Heisenberg network of six spins with a mode that reaches three spins

With Pauli matrices X, Y, Z, and no cut-off on the quanta, whose energy is the unit,
H = h + a†a + gV(a + a†), g = 0.5,
h = 0.5(X₁X₂ + Y₁Y₂ + Z₁Z₂ + X₁X₄ + Y₁Y₄ + Z₁Z₄ + X₂X₃ + Y₂Y₃ + Z₂Z₃ + X₂X₄ + Y₂Y₄ + Z₂Z₄ + X₂X₅ + Y₂Y₅ + Z₂Z₅ + X₂X₆ + Y₂Y₆ + Z₂Z₆ + X₃X₄ + Y₃Y₄ + Z₃Z₄ + X₃X₅ + Y₃Y₅ + Z₃Z₅ + X₄X₅ + Y₄Y₅ + Z₄Z₅ + X₄X₆ + Y₄Y₆ + Z₄Z₆ + X₅X₆ + Y₅Y₆ + Z₅Z₆),
V = Z₂ + Z₄ + Z₆.
Enclose the lowest energy E.

Bounds, which may include a small safety margin, are rounded outwards (lower ones down, upper ones up). Gaps come from the printed numbers.

h has the lowest level −5.500. With |A|² = A†A, dropping |a + gV|² leaves h − 0.25V² ≥ −6.165, where
V² = 3 + 2(Z₂Z₄ + Z₂Z₆ + Z₄Z₆).
The bound ignores the commutators
C = [h, V] = −i(X₁Y₂ − Y₁X₂ + X₁Y₄ − Y₁X₄ − X₂Y₃ + Y₂X₃ − X₂Y₅ + Y₂X₅ + X₃Y₄ − Y₃X₄ − X₄Y₅ + Y₄X₅ + X₅Y₆ − Y₅X₆),
D = [V, C] = −2(X₁X₂ + Y₁Y₂ + X₁X₄ + Y₁Y₄ + X₂X₃ + Y₂Y₃ + X₂X₅ + Y₂Y₅ + X₃X₄ + Y₃Y₄ + X₄X₅ + Y₄Y₅ + X₅X₆ + Y₅Y₆),
C†C = 14 − 2(Z₁Z₂ + Z₁Z₄ + Z₂Z₃ + Z₂Z₅ − X₂X₆ − Y₂Y₆ + Z₃Z₄ + Z₄Z₅ − X₄X₆ − Y₄Y₆ + Z₅Z₆) + 4(X₁X₃ + Y₁Y₃ + X₁X₅ + Y₁Y₅ + X₃X₅ + Y₃Y₅) + 6(X₂X₄ + Y₂Y₄) − 2(X₁X₂Y₃Y₄ + X₁Y₂Y₃X₄ + Y₁X₂X₃Y₄ + Y₁Y₂X₃X₄ + X₁X₂Y₄Y₅ + X₁Y₂X₄Y₅ + Y₁X₂Y₄X₅ + Y₁Y₂X₄X₅ − X₁Y₂X₅Y₆ + X₁Y₂Y₅X₆ + Y₁X₂X₅Y₆ − Y₁X₂Y₅X₆ − X₁Y₄X₅Y₆ + X₁Y₄Y₅X₆ + Y₁X₄X₅Y₆ − Y₁X₄Y₅X₆ + X₂X₃Y₄Y₅ + X₂Y₃Y₄X₅ + Y₂X₃X₄Y₅ + Y₂Y₃X₄X₅ + X₂Y₃X₅Y₆ − X₂Y₃Y₅X₆ − Y₂X₃X₅Y₆ + Y₂X₃Y₅X₆ − X₃Y₄X₅Y₆ + X₃Y₄Y₅X₆ + Y₃X₄X₅Y₆ − Y₃X₄Y₅X₆) + 4(X₁Y₂X₃Y₄ + Y₁X₂Y₃X₄ + X₁Y₂Y₄X₅ + Y₁X₂X₄Y₅ + X₂Y₃X₄Y₅ + Y₂X₃Y₄X₅).

Eigenstates have ⟨[H, Va]⟩ = ⟨(C − V)a − gV²⟩ = 0. Adding cg times this and its adjoint turns the square into |a + g(1 − c)V − gcC|², and leaves h − g²[(1 + c²)V² − c(1 − c)D + c²C†C]. Its lowest level, a lower bound on E for any c, is at least −5.950 at c = 0.1, −5.901 at 0.15, −5.891 at 0.2, −5.920 at 0.25 and −5.989 at 0.3 (near the best of eleven values tried, 20 ms in all). For c = 0.2 the operator is
h − 0.26V² + 0.04D − 0.01C†C.

The adiabatic bound works with the coordinate q = (a + a†)/2 instead. The zero-point energy of an oscillator of frequency κ gives a†a ≥ (1 − κ²)q² − (1 − κ)/2, and what is left can be minimized at each q. The lowest level of h + qV is concave in q, so it lies above its chords, and its slope is at most 3 in size. At q = 0, ±0.25, …, ±1.75 it is at least −5.501, −5.557, −5.726, −6.011, −6.405, −6.89, −7.441, −8.039. With κ = 0.35 the worst piece is −4.465 − 1.94q + 0.8775q² − 0.325, at q ≈ 1.105, so E ≥ −5.863. A finer and wider grid gives −5.851 at κ = 0.3, and a coherent state at q = 0 gives E ≤ −5.499.

Ritz gives −5.650 with 1 quantum, −5.697 with 2, −5.7258 with 4 and −5.729932 with 8. From below, E ≥ x if every 64×64 pivot Fₙ = h + n − x − (n + 1)g²VFₙ₊₁⁻¹V is positive, where a completed square shows Fₙ ≥ n/2 for large n. With that and Ritz at 21 quanta, E is in [−5.7299460, −5.7299459] (0.1 s). Relative to the shift from h's level (≈ 0.230) the gaps are 189% (square), 70% (commutator) and 53% (adiabatic).

uncertified means | h | V² | D | C†C
lowest level at c = 0 | −5.22 | 3.77 | 11.90 | 15.19
at c = 0.2 | −5.24 | 3.65 | 11.17 | 14.92
Ritz state, with ⟨a†a⟩ ≈ 0.27 | −5.17 | 3.13 | 10.33 | 18.22

As g varies, with the lower bounds on the left:
g | square | commutator (c) | adiabatic (κ) | E | coherent state
0.125 | −5.530 | −5.517 (0.2) | −5.516 (0.97) | [−5.510, −5.509] | −5.499
0.25 | −5.627 | −5.570 (0.2) | −5.567 (0.88) | [−5.540, −5.539] | −5.499
0.375 | −5.815 | −5.674 (0.2) | −5.653 (0.7) | [−5.600, −5.599] | −5.499
0.5 | −6.165 | −5.891 (0.2) | −5.851 (0.3) | [−5.730, −5.729] | −5.499
0.75 | −7.897 | −7.553 (0.1) | −7.852 (0.05) | [−7.399, −7.398] | −7.365
1 | −11.299 | −11.086 (0.05) | −11.491 (0.05) | [−11.005, −11.004] | −10.991